A sum of squares for the Majorana–Hubbard model on a graph of eight sites and nine bonds

The γᵢ are Hermitian, with γᵢγⱼ + γⱼγᵢ = 2δᵢⱼ, and act on 16 states, of both fermion parities. A string is a Hermitian product such as iγ₁γ₂, and squares to 1. Enclose the lowest eigenvalue E₀ of
  (a) H = iγ₁γ₂ + iγ₂γ₃ + iγ₂γ₄ + iγ₂γ₅ + iγ₃γ₆ + iγ₄γ₇ + iγ₅γ₆ + iγ₅γ₇ + iγ₅γ₈ − 2γ₂γ₃γ₅γ₆ − 2γ₂γ₄γ₅γ₇
  (b) H = 3iγ₁γ₂ + 3iγ₂γ₃ + 3iγ₂γ₄ + 3iγ₂γ₅ + 3iγ₃γ₆ + 3iγ₄γ₇ + 3iγ₅γ₆ + 3iγ₅γ₇ + 3iγ₅γ₈ + γ₂γ₃γ₅γ₆ + γ₂γ₄γ₅γ₇

Bounds are rounded outwards (lower ones down, upper ones up). Unless stated otherwise, percentages come from the rounded numbers as printed.

(a) Giving each term its own lowest eigenvalue, E₀ ≥ −13. The aim is to write the energy as a constant plus squares A†A, whose means cannot be negative. H is unchanged by the site permutation (3 4)(6 7). Average the ground state over the group that this generates, and write ≃ between operators that then have equal means. Then H ≃ iγ₁γ₂ + 2iγ₂γ₃ + iγ₂γ₅ + 2iγ₃γ₆ + 2iγ₅γ₆ + iγ₅γ₈ − 4γ₂γ₃γ₅γ₆. Take
  A₁ = 5 + 2iγ₂γ₄ + 5iγ₄γ₇ + 2iγ₅γ₇
    A₁² = 58 + 20iγ₂γ₄ + 50iγ₄γ₇ + 20iγ₅γ₇ − 8γ₂γ₄γ₅γ₇ ≃ 58 + 20iγ₂γ₃ + 50iγ₃γ₆ + 20iγ₅γ₆ − 8γ₂γ₃γ₅γ₆
  A₂ = 9 + 2iγ₁γ₂ + iγ₂γ₄ + 2iγ₂γ₅ + iγ₅γ₇ + 2iγ₅γ₈ − 7γ₂γ₄γ₅γ₇
    A₂² = 144 + 36iγ₁γ₂ + 32iγ₂γ₄ + 36iγ₂γ₅ + 32iγ₅γ₇ + 36iγ₅γ₈ − 128γ₂γ₄γ₅γ₇ − 4γ₁γ₂γ₅γ₇ − 8γ₁γ₂γ₅γ₈ − 4γ₂γ₄γ₅γ₈ − 28iγ₄γ₇ ≃ 144 + 36iγ₁γ₂ + 32iγ₂γ₃ + 36iγ₂γ₅ + 32iγ₅γ₆ + 36iγ₅γ₈ − 128γ₂γ₃γ₅γ₆ − 4γ₁γ₂γ₅γ₆ − 8γ₁γ₂γ₅γ₈ − 4γ₂γ₃γ₅γ₈ − 28iγ₃γ₆
Let W = 2A₁² + A₂², and compare it with the energy term by term:
operator | coefficient in W | in 36H
iγ₁γ₂ | 36 | 36
iγ₂γ₃ | 2·20 + 32 = 72 | 72
iγ₂γ₅ | 36 | 36
iγ₃γ₆ | 2·50 − 28 = 72 | 72
iγ₅γ₆ | 2·20 + 32 = 72 | 72
iγ₅γ₈ | 36 | 36
γ₂γ₃γ₅γ₆ | 2·(−8) − 128 = −144 | −144
γ₁γ₂γ₅γ₆ | −4 | 0
γ₁γ₂γ₅γ₈ | −8 | 0
γ₂γ₃γ₅γ₈ | −4 | 0
1 | 2·58 + 144 = 260 | 0
So 36H ≃ W − 260 + 4γ₁γ₂γ₅γ₆ + 8γ₁γ₂γ₅γ₈ + 4γ₂γ₃γ₅γ₈. As ⟨W⟩ ≥ 0 and no string's mean exceeds 1 in size, E₀ ≥ (−260 − 4 − 8 − 4)/36 = −23/3 ≥ −7.6667.

For an upper bound, start from the state with iγ₁γ₂ = iγ₃γ₆ = iγ₄γ₇ = iγ₅γ₈ = −1. With c = cos θ and s = sin θ, U = exp(iθG/2) has U†PU = cP + i·sPG if P anticommutes with G. Apply U in turn for
  G = iγ₁γ₅, c₁ = 3/5, s₁ = −4/5
  G = iγ₂γ₈, c₂ = 24/25, s₂ = 7/25
Only products of the fixed strings have nonzero means in the starting state, so ⟨iγ₁γ₂⟩ = ⟨iγ₅γ₈⟩ = −c₁c₂ − s₁s₂ = −44/125, ⟨iγ₂γ₃⟩ = ⟨iγ₂γ₄⟩ = ⟨iγ₅γ₆⟩ = ⟨iγ₅γ₇⟩ = 0, ⟨iγ₂γ₅⟩ = s₁c₂ − c₁s₂ = −117/125, ⟨iγ₃γ₆⟩ = ⟨iγ₄γ₇⟩ = −1, ⟨γ₂γ₃γ₅γ₆⟩ = ⟨γ₂γ₄γ₅γ₇⟩ = −s₁c₂ + c₁s₂ = 117/125. This gives ⟨H⟩ = −44/125 − 117/125 − 1 − 1 − 44/125 − 2·(117/125) − 2·(117/125) = −7.384.

Hence −7.6667 ≤ E₀ ≤ −7.384, a gap of 3.8% of the trial energy's depth below the spectrum's mean (at 0). Numerically (uncertified) E₀ ≈ −7.4352, so the lower bound has 82% of the slack. Of the unrounded lower bound's slack in the ground state, in shares rounded to add up, the squares in turn hold 3%, 12%, and the leftover terms 85%.

(b) Term by term, E₀ ≥ −29. Average as before. Then H ≃ 3iγ₁γ₂ + 6iγ₂γ₃ + 3iγ₂γ₅ + 6iγ₃γ₆ + 6iγ₅γ₆ + 3iγ₅γ₈ + 2γ₂γ₃γ₅γ₆. Take
  A₁ = 6 − iγ₂γ₅ + 4iγ₄γ₇ + iγ₅γ₆ + 2iγ₅γ₇ + iγ₅γ₈ + 2γ₂γ₄γ₅γ₇ + 2γ₂γ₆ + 3γ₂γ₇ + 2γ₂γ₈
    A₁†A₁ = 80 + 24iγ₂γ₅ + 44iγ₄γ₇ + 16iγ₅γ₆ + 30iγ₅γ₇ + 16iγ₅γ₈ + 16γ₂γ₄γ₅γ₇ + 16iγ₂γ₄ ≃ 80 + 24iγ₂γ₅ + 44iγ₃γ₆ + 46iγ₅γ₆ + 16iγ₅γ₈ + 16γ₂γ₃γ₅γ₆ + 16iγ₂γ₃
  A₂ = 4 + 3iγ₁γ₂ + 2iγ₂γ₃ + 2iγ₂γ₄
    A₂² = 33 + 24iγ₁γ₂ + 16iγ₂γ₃ + 16iγ₂γ₄ ≃ 33 + 24iγ₁γ₂ + 32iγ₂γ₃
Let W = A₁†A₁ + A₂²:
operator | in W | in 8H
iγ₁γ₂ | 24 | 24
iγ₂γ₃ | 16 + 32 = 48 | 48
iγ₂γ₅ | 24 | 24
iγ₃γ₆ | 44 | 48
iγ₅γ₆ | 46 | 48
iγ₅γ₈ | 16 | 24
γ₂γ₃γ₅γ₆ | 16 | 16
1 | 80 + 33 = 113 | 0
So 8H ≃ W − 113 + 4iγ₃γ₆ + 2iγ₅γ₆ + 8iγ₅γ₈. Thus E₀ ≥ (−113 − 4 − 2 − 8)/8 = −127/8 = −15.875.

For an upper bound, start from the state with iγ₁γ₂ = iγ₃γ₆ = iγ₄γ₇ = iγ₅γ₈ = −1. Apply U in turn for
  G = iγ₆γ₈, c₁ = 15/17, s₁ = −8/17
  G = iγ₁γ₃, c₂ = 15/17, s₂ = −8/17
  G = iγ₂γ₇, c₃ = 12/13, s₃ = 5/13
  G = iγ₇γ₈, c₄ = 15/17, s₄ = −8/17
Then ⟨iγ₁γ₂⟩ = −c₂c₃ = −180/221, ⟨iγ₂γ₃⟩ = s₂c₃ = −96/221, ⟨iγ₂γ₄⟩ = −s₃ = −5/13, ⟨iγ₂γ₅⟩ = 0, ⟨iγ₃γ₆⟩ = −c₁c₂ = −225/289, ⟨iγ₄γ₇⟩ = −c₃c₄ = −180/221, ⟨iγ₅γ₆⟩ = s₁ = −8/17, ⟨iγ₅γ₇⟩ = c₁s₄ = −120/289, ⟨iγ₅γ₈⟩ = −c₁c₄ = −225/289, ⟨γ₂γ₃γ₅γ₆⟩ = −s₁s₂c₃ = −768/3757, ⟨γ₂γ₄γ₅γ₇⟩ = c₁s₃s₄ = −600/3757. This gives ⟨H⟩ = 3·(−180/221) + 3·(−96/221) + 3·(−5/13) + 3·(−225/289) + 3·(−180/221) + 3·(−8/17) + 3·(−120/289) + 3·(−225/289) − 768/3757 − 600/3757 ≤ −15.0367.

Hence −15.875 ≤ E₀ ≤ −15.0367, a gap of 5.6% of the trial energy's depth below the spectrum's mean (at 0). Numerically E₀ ≈ −15.2456, so the lower bound has 75% of the slack. The squares hold 17%, under 1%, and the leftover terms 83%.